Order of two Bloch levels at R in a simple cubic lattice with space group Pn3̄m

A particle in the infinite continuum has H = −∇² + V, with

V = 0.2 C₁ + 0.8 C₂
C₁ = cos(x + y) − cos(x − y) + cyclic
C₂ = cos x cos y cos z

Lengths are in units of a/2π and energies of (2πħ/a)²/2m, for a cube of side a. Reciprocal vectors G = (h, j, l) have integer entries, and |G|² = h² + j² + l².

At Bloch vector k = (1/2, 1/2, 1/2), sector A is even under (x, y, z) → (−z + π, y, −x + π) and (x + π, −y, z + π), and odd under (−x, y + π, z + π). Sector B is even under (−z + π, y, −x + π) and (−y, x + π, z + π). Bound their lowest levels, E_A and E_B, and Δ = E_B − E_A. “+ cyclic” adds the two images, under x → y → z → x, of all the terms before it in its sum.

Bounds are rounded outwards (lower ones down, upper ones up), and each term in a sum's upper bound is rounded up. Percentages, and bounds on Δ for this V, come from the printed numbers.

Term by term V ≥ −(0.2×6 + 0.8×1) = −2, and subdividing the cell proves V ≥ v = −1.21.

Sector A has symmetrized waves of kinetic energy 0.75, 2.75, 2.75, …, of which six are needed.

function | kinetic energy t | mean square
f₁ = cos(x/2 + y/2) cos(z/2) + sin(x/2 − y/2) sin(z/2) | 0.75 | 1/2
f₂ = sin(3x/2 + y/2) sin(z/2) − cos(3x/2 − y/2) cos(z/2) − cos(x/2 + y/2) cos(3z/2) + sin(x/2 − y/2) sin(3z/2) | 2.75 | 1
f₃ = sin(x/2 + 3y/2) sin(z/2) + cos(x/2 − 3y/2) cos(z/2) | 2.75 | 1/2
f₄ = cos(3x/2 + 3y/2) cos(z/2) − sin(3x/2 − 3y/2) sin(z/2) − sin(x/2 + 3y/2) sin(3z/2) + cos(x/2 − 3y/2) cos(3z/2) | 4.75 | 1
f₅ = sin(3x/2 + y/2) sin(3z/2) + cos(3x/2 − y/2) cos(3z/2) | 4.75 | 1/2
f₆ = cos(3x/2 + 3y/2) cos(3z/2) + sin(3x/2 − 3y/2) sin(3z/2) | 6.75 | 1/2

C₁f₁ = (1/2) f₁ − f₃ + (1/2) f₄ − (1/2) f₅
C₂f₁ = (1/8) f₁ − (1/8) f₂ + (1/8) f₃ + (1/8) f₄ + (1/8) f₅ + (1/8) f₆
Vf₁ = 0.2 f₁ − 0.1 f₂ − 0.1 f₃ + 0.2 f₄ + 0.1 f₆

So f₁ has energy θ = 0.75 + 0.2 = 0.95, and squared couplings (after normalization) w₂ = 0.1²×2 = 0.02, w₃ = 0.1² = 0.01, w₄ = 0.2²×2 = 0.08 and w₆ = 0.1² = 0.01. Orthogonal to f₁, H ≥ t + v ≥ 2.75 − 1.21 = 1.54. By the Schur complement, any E below 1.54 with Σ w/(t + v − E) ≤ θ − E is a lower bound. At E = 0.872 the sum is 0.03/0.668 + 0.08/2.668 + 0.01/4.668 ≤ 0.0450 + 0.0300 + 0.0022 = 0.0772, and θ − E = 0.078, so E_A ≥ 0.872. Temple's inequality, with variance Σw = 0.12 and the second level at least 1.54, gives 0.95 − 0.12/0.59 ≥ 0.746. V averages −0.1 in f₄, so f₁ + u f₄ has energy (0.95 + 0.8 u + 9.3 u²)/(1 + 2 u²), and u = −0.054 gives E_A ≤ 0.929.

Sector B starts at t = 0.75, 2.75, 4.75, …, of which four are needed.

function | t | mean square
g₁ = sin(x/2 + y/2) sin(z/2) + cos(x/2 − y/2) cos(z/2) | 0.75 | 1/2
g₂ = cos(3x/2 + y/2 + z/2) + cos(3x/2 + y/2 − z/2) + cos(3x/2 − y/2 + z/2) − cos(3x/2 − y/2 − z/2) + cyclic | 2.75 | 6
g₃ = cos(3x/2 + 3y/2 + z/2) − cos(3x/2 + 3y/2 − z/2) + cos(3x/2 − 3y/2 + z/2) + cos(3x/2 − 3y/2 − z/2) + cyclic | 4.75 | 6
g₄ = sin(3x/2 + 3y/2) sin(3z/2) + cos(3x/2 − 3y/2) cos(3z/2) | 6.75 | 1/2

C₁g₁ = −(3/2) g₁ + (1/2) g₂ − (1/4) g₃
C₂g₁ = (1/8) g₁ + (1/16) g₂ + (1/16) g₃ + (1/8) g₄
Vg₁ = −0.2 g₁ + 0.15 g₂ + 0.1 g₄

Here θ = 0.75 − 0.2 = 0.55, and w₂ = 0.15²×12 = 0.27 and w₄ = 0.1² = 0.01. E must stay below 2.75 − 1.21 = 1.54. At E = 0.32 the sum is 0.27/1.22 + 0.01/5.22 ≤ 0.222 + 0.002 = 0.224, and θ − E = 0.23, so E_B ≥ 0.32. Temple's inequality, with variance Σw = 0.28, gives 0.55 − 0.28/0.99 ≥ 0.26. V averages −0.1 in g₂, so g₁ + u g₂ has energy (0.55 + 3.6 u + 31.8 u²)/(1 + 12 u²), and u = −0.068 gives E_B ≤ 0.43.

So far −0.609 ≤ Δ ≤ −0.442, which already puts B lower. Now let P project on a sector's n functions of least kinetic energy, listed above or not. Ritz's upper bound ignores the rest. Schur's lower bound keeps the couplings to them, but lowers V to −1.21 among them. Aronszajn's lowers W = V + 1.21 ≥ 0 to WP(PWP)⁻¹PW, and also bounds the second level, which Temple's inequality needs.

sector | n | Ritz (upper) | Schur | Aronszajn | Temple | (upper − best lower)/splitting | time
A | 1 | 0.950 | 0.872 | 0.876 | 0.746 | 15% | 4 ms
A | 3 | 0.931 | 0.896 | 0.898 | 0.868 | 6.8% | 4 ms
A | 8 | 0.90695 | 0.90672 | 0.90673 | 0.90579 | 0.046% | 5 ms
A | 22 | 0.90675475 | 0.90675455 | 0.90675455 | 0.90675259 | 4.1×10⁻⁵% | 5 ms
B | 1 | 0.55 | 0.32 | 0.36 | 0.35 | 39% | 4 ms
B | 3 | 0.4274 | 0.4228 | 0.4229 | 0.4166 | 0.93% | 4 ms
B | 7 | 0.4235806 | 0.4235738 | 0.4235739 | 0.4235420 | 0.0014% | 4 ms

Hence −0.48318085 ≤ Δ ≤ −0.48317395, and B is lower. Among all the levels at this k (uncertified), E_A is shared by bands 6 to 8 and E_B is band 2.

First-order perturbation theory gives Δ = −0.4. Second order gives 0.95 − 0.03/2 − 0.08/4 − 0.01/6 ≈ 0.9133 for A, which is provably too high, by about 1.4% of |Δ|. For B it gives 0.55 − 0.27/2 − 0.01/6 ≈ 0.4133, which is provably too low, by about 2.1% of |Δ|.

By Hellmann–Feynman, ⟨C⟩ is a level's slope in that term's amplitude. The means in the converged states are uncertified, and the last column is proved.

term | mean in f₁ | in state A | in g₁ | in state B | Δ without the term
C₁ | 1/2 | 0.20 | −3/2 | −2.33 | [−0.000001, 0.000001]
C₂ | 1/8 | 0.08 | 1/8 | 0.03 | [−0.438, −0.437]